Weighted cluster bounds for the extended Hubbard model on a chain with triangles, four-rings and four sites per cell at n = 1

Spin-½ electrons move on an infinite one-dimensional lattice with sites A, B, C and D in each cell. Each cell's bonds, with the far end's cell offset in brackets, are of four types:
  α: A–B, B–C
  β: A–D, C–D
  γ: B–D
  δ: A–B(1), C–B(1)
Coordination numbers are 3 for A, C and D, and 5 for B.

  H = Σ_bonds [−t T_ij + V q_i q_j] + Σ_sites (U/2) q_i²,

with T_ij = Σ_σ (c†_iσ c_jσ + h.c.) and q_i = n_i − 1. Here t = 1, V = 3 and U = 6. There is n = 1 electron per site, and e is the ground-state energy per site. How well do clusters of 2 to 8 sites bound e from below?

Bounds are rounded outwards (lower ones down, upper ones up), and levels are rounded down unless marked “about”. Unless stated otherwise, gaps and percentages come from the printed numbers.

Single bonds. Sharing each site's terms equally among its bonds writes H as a sum of two-site operators h.
  α, 2 per cell (1 = A, 2 = B): h = −T_12 + 3 q_1 q_2 + q_1² + 0.6 q_2². With N = 0 to 4 electrons the lowest levels are 4.6, 0.8 − 0.2√26 ≥ −0.2199, −0.7 − 0.1√449 ≥ −2.8190, 0.8 − 0.2√26 ≥ −0.2199 and 4.6.
  β, 2 per cell (1 = A, 2 = D): h = −T_12 + 3 q_1 q_2 + (q_1² + q_2²). The levels are 5, 0, −0.5 − 0.5√17 ≥ −2.5616, 0 and 5.
  γ, 1 per cell (1 = B, 2 = D): h = −T_12 + 3 q_1 q_2 + 0.6 q_1² + q_2². The levels are 4.6, 0.8 − 0.2√26 ≥ −0.2199, −0.7 − 0.1√449 ≥ −2.8190, 0.8 − 0.2√26 ≥ −0.2199 and 4.6.
  δ, 2 per cell (1 = A, 2 = B): the same h as α.
The minima add, so e ≥ [2 × (−2.819) + 2 × (−2.5616) − 2.819 + 2 × (−2.819)]/4 ≥ −4.8046.

Upper bounds come from trial states. Uncorrelated sites, filled at random so as to minimize just the on-site terms, have energy 0. A Hartree–Fock state with no appreciable local spins and about equal densities on equivalent sites gives e ≤ −1.2605. Matrix-product states of bond dimension 16 and 40 give e ≤ −1.2748 and −1.2749. A gap is the distance from a lower bound to −1.2749, relative to the energy 1.2749 gained over the uncorrelated sites.

Anderson's clusters. Averaging a ground state over the lattice's symmetries keeps its energy and gives equivalent terms equal means. The equivalent sites are A ~ C. So if a cluster operator h has the same total coefficient, for each type of term, as one cell of H − μ Σ q_i, then 4e = ⟨h⟩, which is at least the lowest level λ of h over all sectors of particle number and Sᶻ. Each bound has its own best μ, and a cluster's means refer to a mixture of the lowest states of h with the right density. Several clusters (I, II, …) may share h, and then their λ add. In equal sharing, each of them counts once for every symmetric copy that it has per cell. The table gives the lower bound on e when each total is shared equally, and when the shares are optimized. Sites are named by position, so B1 is site B of cell 1.
row | sites | shape | bonds | largest sector | equal weights | optimized | gap | seconds
(a) | A0 B0 D0; A0 C0 B1 | triangle; path | 1α 1β 1γ; 2δ | 9 | −2.2304 | −2.1388 | 68% | 0.1
(b) | A0 B0 D0; A0 D0 B1 | triangle; path | 1α 1β 1γ; 1β 1δ | 9 | −2.5848 | −2.5491 | 99.9% | <0.1
(c) | A0 B0 D0 B1 | triangle, one dangling site | 1α 1β 1γ 1δ | 36 | −1.6915 | −1.6639 | 31% | <0.1
(d) | A0 B0 C0 D0 B1 | two triangles, two 4-rings | 2α 2β 1γ 2δ | 100 | −1.3816 | −1.3643 | 7.0% | 0.1
(e) | A0 B0 C0 D0 B1 D1 | two triangles, two 4-rings, one dangling site | 2α 2β 2γ 2δ | 400 | −1.9423 | −1.3360 | 4.8% | 0.5
(f) | A0 A1 B1 C1 D1 B2 | two triangles, two 4-rings, one dangling site | 2α 2β 1γ 3δ | 400 | −1.4111 | −1.3425 | 5.3% | 0.4
(g) | A0 B0 C0 D0 A1 B1 D1 | three triangles, two 4-rings | 3α 3β 2γ 2δ | 1225 | −1.5993 | −1.3163 | 3.2% | 2
(h) | A0 C0 A1 B1 C1 D1 B2 | two triangles, two 4-rings, two dangling sites | 2α 2β 1γ 4δ | 1225 | −1.3833 | −1.3082 | 2.6% | 1
(i) | A0 B0 C0 D0 A1 B1 C1 D1 | four triangles, two 4-rings | 4α 4β 2γ 2δ | 4900 | −1.4805 | −1.2934 | 1.5% | 6
With equal weights (e), (f), (g), (h) and (i) each lose to some smaller cluster. Optimized, (d) with 5 sites beats every equal-weight row. At equal size, optimized (h) beats (g) despite having fewer bonds.

Number the sites as listed, from 1. Row (a) has bonds α 12, β 13, γ 23 in I and δ 13 23 in II. Its optimized weights, at μ = 0.68, round to
  h on I = −2 T_12 − 2 T_13 − T_23 + 3.48 q_1² + 0.28 q_2² + 3 q_3² + 6 q_1 q_2 + 6 q_1 q_3 + 3 q_2 q_3 − 1.86 q_1 − 1.34 q_2 − 0.68 q_3.
  h on II = −2(T_13 + T_23)/2 + 2.52(q_1² + q_2²)/2 + 2.72 q_3² + 6(q_1 q_3 + q_2 q_3)/2 + 0.5(q_1 + q_2)/2 + 0.66 q_3.
With 0, 1, 2, … electrons the lowest levels are about 25.64, 6.95, −5.29, −6.343, −5.68, 2.86, 17.88 on I; 10.08, 1.58, −2.220, −2.210, −2.206, 2.64, 12.40 on II. The proved minima give e ≥ [−6.3426 − 2.2203]/4 ≥ −2.1408. A separate certificate, not shown, has less rounded coefficients, and its own minima over all particle numbers give −2.1388.

Row (d) has bonds α 12 23, β 14 34, γ 24, δ 15 35. Its optimized weights, at μ = 0.04, round to
  h = −2(T_12 + T_23)/2 − 2(T_14 + T_34)/2 − T_24 − 2(T_15 + T_35)/2 + 6(q_1² + q_3²)/2 + 0.58 q_2² + 2.42 q_5² + 3 q_4² + 6(q_1 q_2 + q_2 q_3)/2 + 6(q_1 q_4 + q_3 q_4)/2 + 3 q_2 q_4 + 6(q_1 q_5 + q_3 q_5)/2 − 0.08(q_1 + q_3)/2 + 0.41 q_2 − 0.45 q_5 − 0.04 q_4.
The levels are about 33.16, 18.92, 7.08, −0.54, −5.457, −5.459, −4.94, 0.20, 7.54, 19.22, 32.84. The proved minimum gives e ≥ −5.4590/4 ≥ −1.3648. A separate certificate with less rounded coefficients gives −1.3643.

Row (e) has bonds α 12 23, β 14 34, γ 24 56, δ 15 35. Its optimized weights, at μ = −0.1, round to
  h = −2(T_12 + T_23)/2 − 2(T_14 + T_34)/2 − 0.2 T_24 − 0.8 T_56 − 2(T_15 + T_35)/2 + 6(q_1² + q_3²)/2 + 1.31 q_2² + 1.69 q_5² + 2.92 q_4² + 0.08 q_6² + 6(q_1 q_2 + q_2 q_3)/2 + 6(q_1 q_4 + q_3 q_4)/2 + 3.34 q_2 q_4 − 0.34 q_5 q_6 + 6(q_1 q_5 + q_3 q_5)/2 + 0.2(q_1 + q_3)/2 + 0.16 q_2 − 0.06 q_5 + 0.05 q_4 + 0.05 q_6.
The levels are about 32.60, 18.58, 6.95, −0.52, −5.343, −5.344, −5.344, −5.347, −5.19, −0.07, 7.54, 19.36, 33.40. The proved minimum gives e ≥ −5.3471/4 ≥ −1.3368. A separate certificate with less rounded coefficients gives −1.3360.

Row (i) has bonds α 12 23 56 67, β 14 34 58 78, γ 24 68, δ 16 36. In its certificate, at μ = −0.366, h is the sum over rows of the coefficient times the average of the operators.
operators | equal share | mean at equal shares (uncertified) | optimized coefficient, rounded
T_ij on α bonds, total −2:
  T_12, T_23 | 1/2 | 0.35 | −1.058
  T_56, T_67 | 1/2 | 0.19 | −0.942
T_ij on β bonds, total −2:
  T_14, T_34 | 1/2 | 0.35 | −1.908
  T_58, T_78 | 1/2 | 1.31 | −0.092
T_ij on γ bonds, total −1:
  T_24 | 1/2 | 0.98 | 0.006
  T_68 | 1/2 | 0.14 | −1.006
q_i² on A and C, total 6:
  q_1², q_3² | 1/2 | 0.91 | 5.191
  q_5², q_7² | 1/2 | 0.58 | 0.809
q_i² on B, total 3:
  q_2² | 1/2 | 0.48 | 1.466
  q_6² | 1/2 | 0.89 | 1.534
q_i² on D, total 3:
  q_4² | 1/2 | 0.48 | 2.879
  q_8² | 1/2 | 0.49 | 0.121
q_i q_j on α bonds, total 6:
  q_1 q_2, q_2 q_3 | 1/2 | −0.43 | 4.585
  q_5 q_6, q_6 q_7 | 1/2 | −0.51 | 1.415
q_i q_j on β bonds, total 6:
  q_1 q_4, q_3 q_4 | 1/2 | −0.43 | 6.015
  q_5 q_8, q_7 q_8 | 1/2 | −0.32 | −0.015
q_i q_j on γ bonds, total 3:
  q_2 q_4 | 1/2 | −0.02 | 3.295
  q_6 q_8 | 1/2 | 0.13 | −0.295
q_i on A and C, total 0.732:
  q_1, q_3 | 1/2 | 0.01 | 0.844
  q_5, q_7 | 1/2 | −0.01 | −0.112
q_i on B, total 0.366:
  q_2 | 1/2 | −0.01 | −0.048
  q_6 | 1/2 | 0.02 | 0.414
q_i on D, total 0.366:
  q_4 | 1/2 | −0.01 | 0.37
  q_8 | 1/2 | 0.001 | −0.004
The terms that leave no choice add −2(T_16 + T_36)/2 + 6(q_1 q_6 + q_3 q_6)/2.
The levels are about 31.54, 18.69, 8.52, 2.15, −2.12, −4.97, −5.173, −5.173, −5.173, −5.174, −5.11, −4.86, −2.36, 2.65, 9.86, 20.85, 34.46. The proved minimum gives e ≥ −5.1738/4 ≥ −1.2935. A separate certificate with less rounded coefficients gives −1.2934. Equal weights let ⟨T_58⟩ exceed ⟨T_14⟩ by 0.96, and the optimum brings both to about 0.92.

Reweighting (i) gains 0.1871, or 91% of its gap at equal weights. By the unrounded bounds of separate runs, reweighting only T_ij gives 74% of that gain, only q_i² gives 67%, only q_i q_j gives 28% and only q_i gives under 1%. Reweighting all but T_ij gives 82%, all but q_i² gives 93%, all but q_i q_j gives 95% and all but q_i gives 99%.

The gap 0.0185 of (i) splits among the terms of H by the difference of their uncertified means:
term | coefficient per site | mean in the bound | in the best trial state | part of the gap
T_ij on α bonds | −0.5 | 0.5111 | 0.4753 | 0.0179
T_ij on β bonds | −0.5 | 0.9198 | 0.9346 | −0.0074
T_ij on γ bonds | −0.25 | 0.3380 | 0.2883 | 0.0124
T_ij on δ bonds | −0.5 | 0.4010 | 0.3402 | 0.0304
q_i² on A and C | 1.5 | 0.7946 | 0.8118 | 0.0258
q_i² on B | 0.75 | 0.8680 | 0.8927 | 0.0185
q_i² on D | 0.75 | 0.7193 | 0.7491 | 0.0224
q_i q_j on α bonds | 1.5 | −0.7132 | −0.7430 | −0.0447
q_i q_j on β bonds | 1.5 | −0.6487 | −0.6880 | −0.0590
q_i q_j on γ bonds | 0.75 | 0.5754 | 0.6287 | 0.0400
q_i q_j on δ bonds | 1.5 | −0.7094 | −0.7346 | −0.0378

Result: −1.2934 ≤ e ≤ −1.2749, a gap of 1.5%. The lower bound comes from the separate certificate for row (i). The best mean-field energy found, −1.2605, is too high by 0.0144 to 0.0329.